The curvature of the energy in N for the spin-1/2 XXZ model on a graph of five sites and seven bonds

The bonds ⟨ij⟩ are 1–2, 1–3, 1–4, 2–5, 3–4, 3–5, 4–5. H = Σ J [Δ SᵢᶻSⱼᶻ − SᵢˣSⱼˣ − SᵢʸSⱼʸ], in the sector whose total Sᶻ is N below its maximum. With E(N) the lowest eigenvalue, is G = E(N + 1) + E(N − 1) − 2E(N) positive?
  (a) N = 2; J = 4; Δ = 1
  (b) N = 2; J = 4; Δ = −1/2

Bounds are rounded outwards (lower ones down, upper ones up). Percentages come from the rounded numbers as printed.

(a) Take N = 1. No off-diagonal element is positive, so by Perron–Frobenius some ground state is nonnegative and has every symmetry. Up to the site permutations (1 5) and (3 4), the amplitudes (with their weights) are ψ₁ on ↓↑↑↑↑ (2), ψ₂ on ↑↓↑↑↑ (1), ψ₃ on ↑↑↓↑↑ (2). The weight w counts the configurations that share an amplitude. H is symmetric for the squared norm Σ wψ², and ⟨H⟩ = Σ wψ(Hψ)/Σ wψ². On the amplitudes, H acts as
  (Hψ)₁ = ψ₁ − 2ψ₂ − 4ψ₃
  (Hψ)₂ = −4ψ₁ + 3ψ₂
  (Hψ)₃ = −4ψ₁ − ψ₃
For any positive ψ, the lowest level is a weighted average of the entry-by-entry ratios Hψ/ψ, as the overlap of ψ with that nonnegative ground state shows. So the least ratio is a lower bound (Barta), while ⟨H⟩ is an upper bound. ψ = (32, 17, 36) gives Hψ = (−146, −77, −164), with ratios of about −4.56, −4.53, −4.56. The least gives E(1) ≥ −73/16 = −4.5625, and ⟨H⟩ = (−9344 − 1309 − 11808)/(2048 + 289 + 2592) = −7487/1643 ≤ −4.5569.

Take N = 2. The amplitudes (with their weights) are ψ₁ on ↓↓↑↑↑ (2), ψ₂ on ↓↑↓↑↑ (4), ψ₃ on ↓↑↑↑↓ (1), ψ₄ on ↑↓↓↑↑ (2), ψ₅ on ↑↑↓↓↑ (1). Now
  (Hψ)₁ = ψ₁ − 2ψ₃ − 4ψ₄
  (Hψ)₂ = −3ψ₂ − 2ψ₃ − 2ψ₄ − 2ψ₅
  (Hψ)₃ = −4ψ₁ − 8ψ₂ − 5ψ₃
  (Hψ)₄ = −4ψ₁ − 4ψ₂ − 5ψ₄
  (Hψ)₅ = −8ψ₂ − ψ₅
ψ = (8, 11, 21, 13, 9) gives Hψ = (−86, −119, −225, −141, −97), with ratios of about −10.75, −10.82, −10.71, −10.85, −10.78. The least gives E(2) ≥ −141/13 ≥ −10.8462, and ⟨H⟩ = (−1376 − 5236 − 4725 − 3666 − 873)/(128 + 484 + 441 + 338 + 81) = −3969/368 ≤ −10.7853.

Take N = 3. The amplitudes (with their weights) are ψ₁ on ↓↓↓↑↑ (4), ψ₂ on ↓↓↑↑↓ (1), ψ₃ on ↓↑↓↓↑ (2), ψ₄ on ↓↑↓↑↓ (2), ψ₅ on ↑↓↓↓↑ (1). Now
  (Hψ)₁ = −3ψ₁ − 2ψ₂ − 2ψ₄ − 2ψ₅
  (Hψ)₂ = −8ψ₁ − ψ₂
  (Hψ)₃ = ψ₃ − 4ψ₄ − 2ψ₅
  (Hψ)₄ = −4ψ₁ − 4ψ₃ − 5ψ₄
  (Hψ)₅ = −8ψ₁ − 4ψ₃ − 5ψ₅
ψ = (11, 9, 8, 13, 21) gives Hψ = (−119, −97, −86, −141, −225), with ratios of about −10.82, −10.78, −10.75, −10.85, −10.71. The least gives E(3) ≥ −141/13 ≥ −10.8462, and ⟨H⟩ = (−5236 − 873 − 1376 − 3666 − 4725)/(484 + 81 + 128 + 338 + 441) = −3969/368 ≤ −10.7853.

Hence G ≥ −10.8462 − 4.5625 − 2·(−10.7853) = 6.1619 and G ≤ −10.7853 − 4.5569 − 2·(−10.8462) = 6.3502, a range of 3.0% of the uncertified numerical value 6.229. So G > 0, and at any chemical potential μ strictly between −6.2228 and −0.0609, E − μN is lower at N = 2 than at 1 or 3.

(b) Take N = 1. Up to the site permutations (1 5) and (3 4), the amplitudes (with their weights) are ψ₁ on ↓↑↑↑↑ (2), ψ₂ on ↑↓↑↑↑ (1), ψ₃ on ↑↑↓↑↑ (2). Now
  (Hψ)₁ = −(1/2)ψ₁ − 2ψ₂ − 4ψ₃
  (Hψ)₂ = −4ψ₁ − (3/2)ψ₂
  (Hψ)₃ = −4ψ₁ − (5/2)ψ₃
ψ = (24, 20, 25) gives Hψ = (−152, −126, −317/2), with ratios of about −6.33, −6.3, −6.34. The least gives E(1) ≥ −6.34, and ⟨H⟩ = (−7296 − 2520 − 7925)/(1152 + 400 + 1250) ≤ −6.3315.

Take N = 2. The amplitudes (with their weights) are ψ₁ on ↓↓↑↑↑ (2), ψ₂ on ↓↑↓↑↑ (4), ψ₃ on ↓↑↑↑↓ (1), ψ₄ on ↑↓↓↑↑ (2), ψ₅ on ↑↑↓↓↑ (1). Now
  (Hψ)₁ = −(1/2)ψ₁ − 2ψ₃ − 4ψ₄
  (Hψ)₂ = −(3/2)ψ₂ − 2ψ₃ − 2ψ₄ − 2ψ₅
  (Hψ)₃ = −4ψ₁ − 8ψ₂ + (5/2)ψ₃
  (Hψ)₄ = −4ψ₁ − 4ψ₂ − (1/2)ψ₄
  (Hψ)₅ = −8ψ₂ + (1/2)ψ₅
ψ = (28, 32, 36, 33, 31) gives Hψ = (−218, −248, −278, −513/2, −481/2), with ratios of about −7.79, −7.75, −7.72, −7.77, −7.76. The least gives E(2) ≥ −109/14 ≥ −7.7858, and ⟨H⟩ = (−12208 − 31744 − 10008 − 16929 − 14911/2)/(1568 + 4096 + 1296 + 2178 + 961) ≤ −7.7576.

Take N = 3. The amplitudes (with their weights) are ψ₁ on ↓↓↓↑↑ (4), ψ₂ on ↓↓↑↑↓ (1), ψ₃ on ↓↑↓↓↑ (2), ψ₄ on ↓↑↓↑↓ (2), ψ₅ on ↑↓↓↓↑ (1). Now
  (Hψ)₁ = −(3/2)ψ₁ − 2ψ₂ − 2ψ₄ − 2ψ₅
  (Hψ)₂ = −8ψ₁ + (1/2)ψ₂
  (Hψ)₃ = −(1/2)ψ₃ − 4ψ₄ − 2ψ₅
  (Hψ)₄ = −4ψ₁ − 4ψ₃ − (1/2)ψ₄
  (Hψ)₅ = −8ψ₁ − 4ψ₃ + (5/2)ψ₅
ψ = (32, 31, 28, 33, 36) gives Hψ = (−248, −481/2, −218, −513/2, −278), with ratios of about −7.75, −7.76, −7.79, −7.77, −7.72. The least gives E(3) ≥ −109/14 ≥ −7.7858, and ⟨H⟩ = (−31744 − 14911/2 − 12208 − 16929 − 10008)/(4096 + 961 + 1568 + 2178 + 1296) ≤ −7.7576.

Hence G ≥ −7.7858 − 6.34 − 2·(−7.7576) = 1.3894 and G ≤ −7.7576 − 6.3315 − 2·(−7.7858) = 1.4825, a range of 6.5% of the numerical value 1.426. So G > 0, and at any chemical potential μ strictly between −1.4176 and −0.0282, E − μN is lower at N = 2 than at 1 or 3.